Moment bounds for ions of spin 1/2 and 1 joined by a ligand at 95°

The cluster has five orbitals and seven electrons, with model parameters in eV:
- ion A: orbital d₁ at ε = −3; U = 6
- ligand L: orbitals x and y at ε = −6; U = 3, J = 0.6
- ion B: orbitals d₁ and d₂ at ε = −7; U = 6, J = 1
Each atom has Σ εᵢnᵢ + U Σ nᵢ↑nᵢ↓, plus Kanamori's (U − 5J/2)nᵢnⱼ − 2J Sᵢ·Sⱼ + J(c†ᵢ↑c†ᵢ↓cⱼ↓cⱼ↑ + h.c.) for each pair of its orbitals. The hopping −t Σσ (c†ᵢσ cⱼσ + h.c.) has t = 0.74 for A(d₁)–L(x); t = −0.74 for B(d₁)–L(x); t = 0.68 for A(d₁)–L(y) and B(d₁)–L(y); t = 0.1 for A(d₁)–B(d₁).

E(S) is this finite model's lowest energy with total spin S, measured from −26 eV, the rounded minimum without hopping. Do high-degree operators on single atoms or bilinears between atoms give the better lower bound?

Bounds are rounded outwards (lower ones down, upper ones up). Gaps and percentages come from the printed numbers, and those marked ≤ are rounded up.

Writing n(s) for n electrons with spin s, the interacting atoms have these lowest energies at and near their fillings:
- A: 0(0) at 0; 1(1/2) at −3; 2(0) at 0
- L: 2(0) at −9.6; 2(1) at −10.8; 3(1/2) at −12; 4(0) at −12
- B: 1(1/2) at −7; 2(0) at −9; 2(1) at −11; 3(1/2) at −8

Without hopping, a lowest state has 1(1/2) on A, 4(0) on L and 2(1) on B, at −3 − 12 − 11. With it, numerical eigenvectors give E(1/2) ≤ −0.60827 and E(3/2) ≤ −0.60294. For certified lower bounds we minimize ⟨H⟩ over symmetric moments that make ⟨X†Y⟩ positive semidefinite for X and Y in one list for the whole cluster, in a state annihilated by Σnᵢ − 7, by the total Sᶻ − S and S⁺, and by operators that lead to an impossible sector. The list always has 1, c, c† and the bilinears within each atom.

One route adds the bilinears between atoms, which gives the D, Q and G conditions. The other makes each interacting atom's density matrix positive, and adds the spin-½ parts of its cubic operators c†cc and quintic ones c†c†ccc, with adjoints, in which just one orbital, a hopping one, appears an odd number of times. For example, with L's orbitals numbered in order, the commutator of c₁↑ with that atom's energy is −6c₁↑ + 3n₁↓c₁↑ + 1.2n₂↑c₁↑ + 1.8n₂↓c₁↑ − 0.6S⁻₂c₁↓ + 0.6c†₁↓c₂↓c₂↑. Spin dressing adds Sᶻc↑ + S⁻c↓, with an ion's spin and another atom's hopping electron.

constraints | moments for each S | seconds | E(1/2) ≥ | E(3/2) ≥ | gap/|E(1/2)|
atomic density matrices | 127, 127 | 0.3 | −0.852 | −0.6102 | 40%
those + cubic | 277, 277 | 0.5 | −0.6537 | −0.60295 | 7.5%
those + cubic + quintic | 549, 549 | 1.8 | −0.6503 | −0.60295 | 6.9%
DQG | 273, 273 | 0.4 | −0.60829 | −0.60295 | ≤0.01%
DQG + atomic density matrices | 285, 285 | 1.1 | −0.60829 | −0.60295 | ≤0.01%
both routes | 645, 645 | 2.7 | −0.60828 | −0.60295 | ≤0.01%
both + spin dressing | 847, 847 | 5.9 | −0.60828 | −0.60295 | ≤0.01%

For the doublet, which hopping takes down to −0.608 eV, DQG ends within 0.02 meV, while the atomic route leaves 42.03 meV. The trial states put the quartet 5.33 meV above the doublet, and the table proves at least 5.32 meV. These are some uncertified optimal moments for S = 1/2, each rounded on its own, where a hop is Σσ (c†c + h.c.).

mean of | first row | with cubic | DQG | last row | trial state, symmetrized
electrons in A(d₁) | 1.000 | 1.038 | 1.080 | 1.080 | 1.080
electrons in L(x) | 1.810 | 1.890 | 1.906 | 1.906 | 1.906
electrons in L(y) | 1.967 | 1.915 | 1.934 | 1.934 | 1.934
electrons in B(d₁) | 1.000 | 1.051 | 1.080 | 1.080 | 1.080
electrons in B(d₂) | 1.222 | 1.106 | 1.000 | 1.000 | 1.000
spin squared on A | 0.750 | 0.720 | 0.689 | 0.689 | 0.689
spin squared on B | 1.720 | 1.799 | 1.898 | 1.898 | 1.898
hop A(d₁)–L(x) | 0.805 | 0.485 | 0.430 | 0.430 | 0.430
hop A(d₁)–L(y) | 0.139 | 0.393 | 0.335 | 0.335 | 0.335
hop A(d₁)–B(d₁) | 1.413 | 0.164 | 0.129 | 0.129 | 0.129
hop L(x)–B(d₁) | −0.804 | −0.471 | −0.429 | −0.429 | −0.429
spin product of A and B | −0.809 | −0.841 | −0.881 | −0.881 | −0.881

Scaling every hopping changes the comparison as follows, leaving out S = 3/2 (within 1 meV throughout).

S | factor | E(S) ≤ | with cubic | gap | DQG | gap
1/2 | 0.25 | −0.042069 | −0.04256 | 1.2% | −0.042070 | ≤0.01%
1/2 | 0.5 | −0.16446 | −0.1688 | 2.6% | −0.16448 | ≤0.02%
1/2 | 2 | −1.99139 | −2.295 | 15% | −1.99154 | ≤0.01%
1/2 | 4 | −6.45981 | −6.813 | 5.5% | −6.46012 | ≤0.01%